Conserved strings in an Ising–XXZ model on an open chain of six sites

Each site has a spin ½ with Pauli matrices X, Y, Z, and a string is a product of these. Find the lowest eigenvalue E₀, and the next, of
  (a) H = −Z₁Z₂ − 4Z₂Z₃ − 4Z₃Z₄ − Z₄Z₅ − Z₅Z₆ + 3X₂X₃ + 3Y₂Y₃ + 2X₅X₆ + 2Y₅Y₆
  (b) H = −Z₁Z₂ − Z₂Z₃ − 4Z₃Z₄ − 4Z₄Z₅ − Z₅Z₆ + X₅X₆ + Y₅Y₆ + X₁X₂ + Y₁Y₂
  (c) H = 3Z₁Z₂ + 2Z₂Z₃ + 2Z₃Z₄ + 2Z₄Z₅ + 3Z₅Z₆ + 3X₁X₂ + 3Y₁Y₂ + X₄X₅ + Y₄Y₅

Lower bounds are rounded down. Percentages come from the rounded numbers as printed.

(a) A sum Σ aP of mutually anticommuting strings squares to Σ a², so it is at least −√(Σ a²). Splitting the terms into such groups,
  −Z₁Z₂ + 3X₂X₃ ≥ −√(1 + 9) = −√10
  3Y₂Y₃ − 4Z₃Z₄ ≥ −√(9 + 16) = −5
  −Z₄Z₅ + 2X₅X₆ ≥ −√(1 + 4) = −√5
  −4Z₂Z₃ − Z₅Z₆ + 2Y₅Y₆ ≥ −7 (term by term)
and E₀ ≥ −12 − √5 − √10 ≥ −17.3984.

The independent strings q₁ = Z₂Z₃, q₂ = Z₅Z₆ and q₃ = Z₁Z₂Z₃Z₄ commute with each other and with every term, so each can be set to ±1. Since Z₃Z₄ = q₃·Z₁Z₂, Y₂Y₃ = −q₁·X₂X₃, Y₅Y₆ = −q₂·X₅X₆, Z₂Z₃ = q₁, Z₅Z₆ = q₂,
  H = −4q₁ − q₂ + (−1 − 4q₃)Z₁Z₂ + (3 − 3q₁)X₂X₃ − Z₄Z₅ + (2 − 2q₂)X₅X₆.
Here Z₁Z₂ and X₂X₃ anticommute, and Z₄Z₅ and X₅X₆ anticommute, while the two groups commute. In a sector both groups and their product are traceless, so each gives a square root with either sign.

Each row is a sector. Its lowest level is the constant, if any, minus the length of each vector of coefficients.
q₁ q₂ q₃ | constant | coefficients of Z₁Z₂, X₂X₃ | coefficients of Z₄Z₅, X₅X₆ | lowest level
+ + + | −5 | (−5, 0) | (−1, 0) | −11
+ + − | −5 | (3, 0) | (−1, 0) | −9
+ − + | −3 | (−5, 0) | (−1, 4) | −8 − √17 ≈ −12.123
+ − − | −3 | (3, 0) | (−1, 4) | −6 − √17 ≈ −10.123
− + + | 3 | (−5, 6) | (−1, 0) | 2 − √61 ≈ −5.810
− + − | 3 | (3, 6) | (−1, 0) | 2 − 3√5 ≈ −4.708
− − + | 5 | (−5, 6) | (−1, 4) | 5 − √17 − √61 ≈ −6.933
− − − | 5 | (3, 6) | (−1, 4) | 5 − 3√5 − √17 ≈ −5.831

Each choice of the q's and of the roots' signs holds two states. So E₀ = −8 − √17 ≈ −12.1231, with two states. The next level is −11, and the gap is −3 + √17 ≈ 1.1231. The first bound was 44% too low.

(b) Grouping the terms,
  Y₁Y₂ − Z₂Z₃ ≥ −√(1 + 1) = −√2
  −4Z₄Z₅ + X₅X₆ ≥ −√(16 + 1) = −√17
  X₁X₂ − Z₁Z₂ − 4Z₃Z₄ − Z₅Z₆ + Y₅Y₆ ≥ −8 (term by term)
and E₀ ≥ −8 − √2 − √17 ≥ −13.5374.

The independent strings q₁ = Z₁Z₂, q₂ = Z₃Z₄ and q₃ = Z₅Z₆ commute with each other and with every term, so each can be set to ±1. Since Y₅Y₆ = −q₃·X₅X₆, Y₁Y₂ = −q₁·X₁X₂, Z₁Z₂ = q₁, Z₃Z₄ = q₂, Z₅Z₆ = q₃,
  H = −q₁ − 4q₂ − q₃ − Z₂Z₃ + (1 − q₁)X₁X₂ − 4Z₄Z₅ + (1 − q₃)X₅X₆.
Here Z₂Z₃ and X₁X₂ anticommute, and Z₄Z₅ and X₅X₆ anticommute, while the two groups commute. In a sector both groups and their product are traceless, so each gives a square root with either sign.

q₁ q₂ q₃ | constant | coefficients of Z₂Z₃, X₁X₂ | coefficients of Z₄Z₅, X₅X₆ | lowest level
+ + + | −6 | (−1, 0) | (−4, 0) | −11
+ + − | −4 | (−1, 0) | (−4, 2) | −5 − 2√5 ≈ −9.472
+ − + | 2 | (−1, 0) | (−4, 0) | −3
+ − − | 4 | (−1, 0) | (−4, 2) | 3 − 2√5 ≈ −1.472
− + + | −4 | (−1, 2) | (−4, 0) | −8 − √5 ≈ −10.236
− + − | −2 | (−1, 2) | (−4, 2) | −2 − 3√5 ≈ −8.708
− − + | 4 | (−1, 2) | (−4, 0) | −√5 ≈ −2.236
− − − | 6 | (−1, 2) | (−4, 2) | 6 − 3√5 ≈ −0.708

Each choice of the q's and of the roots' signs holds two states. So E₀ = −11, with two states. The next level is −8 − √5, and the gap is 3 − √5 ≈ 0.7639. The first bound was 23% too low.

(c) Grouping the terms,
  3Y₁Y₂ + 2Z₂Z₃ ≥ −√(9 + 4) = −√13
  2Z₃Z₄ + X₄X₅ ≥ −√(4 + 1) = −√5
  Y₄Y₅ + 3Z₅Z₆ ≥ −√(1 + 9) = −√10
  3X₁X₂ + 3Z₁Z₂ + 2Z₄Z₅ ≥ −8 (term by term)
and E₀ ≥ −8 − √5 − √10 − √13 ≥ −17.0039.

The independent strings q₁ = Z₁Z₂, q₂ = Z₄Z₅ and q₃ = Z₃Z₄Z₅Z₆ commute with each other and with every term, so each can be set to ±1. Since Z₅Z₆ = q₃·Z₃Z₄, Y₁Y₂ = −q₁·X₁X₂, Y₄Y₅ = −q₂·X₄X₅, Z₁Z₂ = q₁, Z₄Z₅ = q₂,
  H = 3q₁ + 2q₂ + 2Z₂Z₃ + (3 − 3q₁)X₁X₂ + (2 + 3q₃)Z₃Z₄ + (1 − q₂)X₄X₅.
Here Z₂Z₃ and X₁X₂ anticommute, and Z₃Z₄ and X₄X₅ anticommute, while the two groups commute. In a sector both groups and their product are traceless, so each gives a square root with either sign.

q₁ q₂ q₃ | constant | coefficients of Z₂Z₃, X₁X₂ | coefficients of Z₃Z₄, X₄X₅ | lowest level
+ + + | 5 | (2, 0) | (5, 0) | −2
+ + − | 5 | (2, 0) | (−1, 0) | 2
+ − + | 1 | (2, 0) | (5, 2) | −1 − √29 ≈ −6.385
+ − − | 1 | (2, 0) | (−1, 2) | −1 − √5 ≈ −3.236
− + + | −1 | (2, 6) | (5, 0) | −6 − 2√10 ≈ −12.325
− + − | −1 | (2, 6) | (−1, 0) | −2 − 2√10 ≈ −8.325
− − + | −5 | (2, 6) | (5, 2) | −5 − 2√10 − √29 ≈ −16.710
− − − | −5 | (2, 6) | (−1, 2) | −5 − √5 − 2√10 ≈ −13.561

Each choice of the q's and of the roots' signs holds two states. So E₀ = −5 − 2√10 − √29 ≈ −16.7097, with two states. The next level is −5 − √5 − 2√10, and the gap is −√5 + √29 ≈ 3.1491. The first bound was 1.8% too low.